Quantum Max Cut on a triangulated polyhedron with 9 vertices

On 9 qubits, hᵢⱼ = (1 − SWAPᵢⱼ)/2 projects on a singlet. Bound the top eigenvalue λ of Σ hᵢⱼ over the 21 edges 1–2, 1–3, 1–9, 2–3, 2–5, 2–8, 2–9, 3–4, 3–5, 3–6, 3–9, 4–5, 4–6, 5–6, 5–8, 6–7, 6–8, 6–9, 7–8, 7–9, 8–9.

Bounds are rounded outwards (lower ones down, upper ones up). Percentages come from the printed bounds, and the share of λ that the matching achieves is rounded down.

Any state's score bounds λ from below. A maximum cut, {1,4,5,8,9} | {2,3,6,7}, misses 1–9, 2–3, 3–6, 4–5, 5–8, 6–7, 8–9, and scores 14/2 as a product state. Singlets on the matching 1–2, 3–4, 5–8, 6–7 leave 1/4 on the other edges, and score 4 + 17/4 = 8.25.

From above, a star of d edges has Σh ≤ (d+1)/2, so the positive parts of 2⟨h⟩ − 1 form a fractional matching. Its dual, yᵢ + yⱼ ≥ 1 with y = 1/2 on every vertex, gives λ ≤ (21 + 4.5)/2 = 12.75.

Squares of Hermitian operators are nonnegative, and expand by h² = h and {hᵢⱼ, hᵢₖ} = (hᵢⱼ + hᵢₖ − hⱼₖ)/2. Images are under the 6 symmetries generated by (3 9)(4 7)(5 8) and (1 4)(2 5)(6 9).
  (8 − 5(h₁₂ + h₁₃ + h₁₉))² = 64 − 30(h₁₂ + h₁₃ + h₁₉) − 12.5(h₂₃ + h₂₉ + h₃₉), weight 4, 3 images
  (4 − 2(h₁₂ + h₂₃ + h₂₉) − (h₂₅ + h₂₈))² = 16 − 6(h₁₂ + h₂₃ + h₂₉) − 3.5(h₂₅ + h₂₈) − 2(h₁₃ + h₁₉ + h₃₉) − (h₁₅ + h₁₈ + h₃₅ + h₃₈ + h₅₉ + h₈₉) − 0.5h₅₈, weight 14, 3 images
  (3 − (h₁₃ + h₂₃ + h₃₄ + h₃₅ + h₃₆ + h₃₉))² ≤ 9 − 2.5(h₁₃ + h₂₃ + h₃₄ + h₃₅ + h₃₆ + h₃₉) − 0.5(h₁₂ + h₁₉ + h₂₅ + h₂₉ + h₄₅ + h₄₆ + h₅₆ + h₆₉) (non-edges dropped), weight 28, 3 images
  (3 − 2(h₂₅ + h₂₈ + h₅₈))² = 9 − 6(h₂₅ + h₂₈ + h₅₈), weight 19
The weighted sum is ≥ 0, with constant 3×4×64 + 3×14×16 + 3×28×9 + 19×9 = 2367. Dropping non-edges, each coefficient of −h should reach 232:
  1–2, 4–5, 7–8: 4×30 + 14×6 + 2×28×0.5 = 232
  1–3, 1–9, 3–4, 4–6, 6–7, 7–9: 4×30 + 14×2 + 28×2.5 + 28×0.5 = 232
  2–3, 2–9, 3–5, 5–6, 6–8, 8–9: 4×12.5 + 14×6 + 14×1 + 28×2.5 + 28×0.5 = 232
  2–5, 2–8, 5–8: 2×14×3.5 + 14×0.5 + 28×0.5 + 19×6 = 233
  3–6, 3–9, 6–9: 4×12.5 + 14×2 + 2×28×2.5 + 28×0.5 = 232
So λ ≤ 2367/232 < 10.2026.

Diagonalization certifies 9.23110 ≤ λ ≤ 9.23111. Measured from the lower end, the stars are 38% off and these squares 11%. At level k of a hierarchy, a semidefinite program finds the best sum of squares of degree-k polynomials in Paulis or swaps:
  Pauli level 1 (9 moments): λ ≤ 10.8751, 18% off
  swap level 1 (81 moments): λ ≤ 9.5261, 3.2% off
  Pauli level 2 (81 moments): λ ≤ 9.4308, 2.2% off
  swap level 1 plus products of two edges (315 moments, 0.7 s): λ ≤ 9.23111, <0.001% off

Uncertified ⟨h⟩ at swap level 1 (in brackets, the top eigenstate), for one edge of each symmetry class: 0.57 (0.60) on 1–2, 0.51 (0.42) on 1–3, 0.35 (0.36) on 2–3, 0.50 (0.45) on 2–5, 0.38 (0.47) on 3–6. The relaxation puts 12.236 on the 36 pairs within {1…9}, where a total spin ≥ 1/2 allows (9 − 1)(9 + 3)/8 = 12. That constraint alone gives 9.4547, closing 24% of the gap.

Total spin 9/2 scores 0. For each lower total spin S, the top eigenvalue, and its bound from swap level 1 with ⟨hS²⟩ = S(S+1)⟨h⟩ imposed:
  S = 7/2, irrep [8,1], dimension 9 − 1 = 8: x/2 ≈ 3.823, where x² − 10x + 18 = 0; bound 3.859
  S = 5/2, irrep [7,2], dimension 36 − 9 = 27: 6.630; bound 6.724
  S = 3/2, irrep [6,3], dimension 84 − 36 = 48: 8.495; bound 8.610
  S = 1/2, irrep [5,4], dimension 126 − 84 = 42: 9.231; bound 9.455
Only S = 1/2 has a bound reaching λ.

By the printed squares alone, the matching achieves 8.25/10.2026 ≥ 80.8% of λ.